Weighted Anderson clusters for the spin-1 Heisenberg distorted diamond chain

Each cell n ∈ ℤ has spins aₙ, bₙ and cₙ of length 1 (ħ = 1), and

H = Σₙ [aₙ·bₙ + cₙ·aₙ₊₁ + 0.5 bₙ·cₙ + 0.75 (aₙ·cₙ + bₙ·aₙ₊₁)].

Bound the ground-state energy per cell, e, by sharing each coupling among its copies in a finite cluster, equally and then optimally.

Gaps come from the printed, rounded bounds.

If the translates of K add up to H, then e is at least K's lowest level. All bounds are verified and rounded outwards. On the consecutive sites a₁, b₁, c₁, a₂, b₂, c₂ (written a₁…c₂), equal shares give

K = (1/2) (a₁·b₁ + a₂·b₂) + c₁·a₂ + (1/4) (b₁·c₁ + b₂·c₂) + (3/8) (a₁·c₁ + a₂·c₂) + (3/4) b₁·a₂.

The lowest sectors of K begin at −4.2393 for total spin 0 (15 multiplets), −4.235 for 1 (36), −4.070 for 2 (40) and −3.366 for 3 (29). So e ≥ −4.240.

The lowest multiplet has ⟨a₁·b₁⟩ = −1.63 and ⟨a₂·b₂⟩ = −0.38; ⟨b₁·c₁⟩ = 0.97 and ⟨b₂·c₂⟩ = −1.97; ⟨a₁·c₁⟩ = −1.33 and ⟨a₂·c₂⟩ = 0.36. To first order, moving part of a positive coupling to a copy with a higher mean raises the level, though the joint optimum need not follow this for every copy. Optimizing and rounding gives

K = a₂·b₂ + c₁·a₂ + 0.1 b₁·c₁ + 0.4 b₂·c₂ + 0.75 a₂·c₂ + 0.75 b₁·a₂.

The lowest sectors of K begin at −3.847 for total spin 1, −3.8953 for 2, −3.8953 for 3 and −3.8953 for 4. So e ≥ −3.896. These shares leave a₁ out altogether. This cluster's −3.895 in the table below uses the shares before rounding.

Matrix-product states of bond dimension χ give e ≤ −3.626 (χ = 2), −3.796 (χ = 4) and −3.806 (χ = 8 to 48). For 9 of the 14 clusters tried, picked by their results, the table has the lower bound with equal shares, that level's total spin, and the bound with optimized shares. A gap is the distance to −3.806 as a fraction of |e| ≈ 3.806.

cluster | spins | states | equal shares | total spin | gap | optimized | gap | time
a₁…a₂ | 4 | 81 | −4.793 | 0 | 26% | −4.793 | 26% | 0.02 s
a₁…b₂ | 5 | 243 | −4.323 | 1 | 14% | −4.305 | 13% | 0.05 s
b₁…c₂ | 5 | 243 | −3.896 | 3 | 2.4% | −3.896 | 2.4% | 0.02 s
c₁…a₃ | 5 | 243 | −4.323 | 1 | 14% | −4.305 | 13% | 0.04 s
a₁…c₂ | 6 | 729 | −4.240 | 0 | 11% | −3.895 | 2.3% | 0.1 s
b₁…b₃ | 7 | 2187 | −4.064 | 2 | 6.8% | −3.885 | 2.1% | 0.3 s
c₁…c₃ | 7 | 2187 | −4.064 | 2 | 6.8% | −3.885 | 2.1% | 0.3 s
b₁…c₃ | 8 | 6561 | −3.853 | 4 | 1.2% | −3.848 | 1.1% | 0.5 s
a₁…c₃ | 9 | 19683 | −4.040 | 2 | 6.1% | −3.848 | 1.1% | 3 s

So −3.848 ≤ e ≤ −3.806. The lower bound comes from the row a₁…c₃, whose shares are listed below. The cluster a₁…b₂, which cuts c₀·a₁, b₀·a₁ on the left and b₂·c₂, a₂·c₂, b₂·a₃ on the right, leaves an optimized gap of 0.499, which is 5.5 times the 0.090 of b₁…c₂, which cuts a₁·b₁, a₁·c₁ on the left and c₂·a₃, b₂·a₃ on the right. On c₁…c₃ optimizing gains 0.179. With the rest kept equal, reweighting aₙ·bₙ and cₙ·aₙ₊₁ alone recovers 47% of the unrounded gain; bₙ·cₙ alone, 58%; aₙ·cₙ alone, 52% (separate gains need not add up).

On a₁…c₃, the rounded shares below, listed from left to right, prove e ≥ −3.848. At the optimum, some state of the lowest level gives all copies of a term one mean. The means are uncertified.

term | copies' means at equal shares | new shares | common mean at the optimum | trial state
aₙ·bₙ | −1.59, −1.17, −0.81 | 0.03, 0.52, 0.45 | −1.313 | −1.311
cₙ·aₙ₊₁ | −1.41, −1.48 | 0.49, 0.51 | −1.317 | −1.311
bₙ·cₙ | 0.97, 0.98, −0.99 | −0.11, 0.42, 0.19 | 0.988 | 0.986
aₙ·cₙ | −1.30, −0.98, −0.37 | −0.01, 0.42, 0.34 | −1.138 | −1.118
bₙ·aₙ₊₁ | −1.17, −1.24 | 0.34, 0.41 | −1.143 | −1.118

Periodic rings have the uncertified energies per cell −3.8940 for 2 cells (below [−3.848, −3.806]) and −3.8240 for 3 (inside).

With coupling J on aₙ·cₙ and bₙ·aₙ₊₁, the cluster a₁…c₂ has these rounded best shares. The upper bounds use χ ≤ 16.

J | equal-share bound | shares of aₙ·bₙ | bₙ·cₙ | aₙ·cₙ | e ≥ | e ≤
0.375 | −3.740 | 0, 1 | 0.25, 0.25 | 0, 0.375 | −3.149 | −3.125
1.125 | −5.104 | 0, 1 | 0, 0.5 | 0, 1.125 | −4.817 | −4.704
1.5 | −6.100 | 0, 1 | 0, 0.5 | 0, 1.5 | −5.805 | −5.679
2.25 | −8.284 | −0.1, 1.1 | −0.2, 0.7 | 0.1, 2.15 | −7.883 | −7.743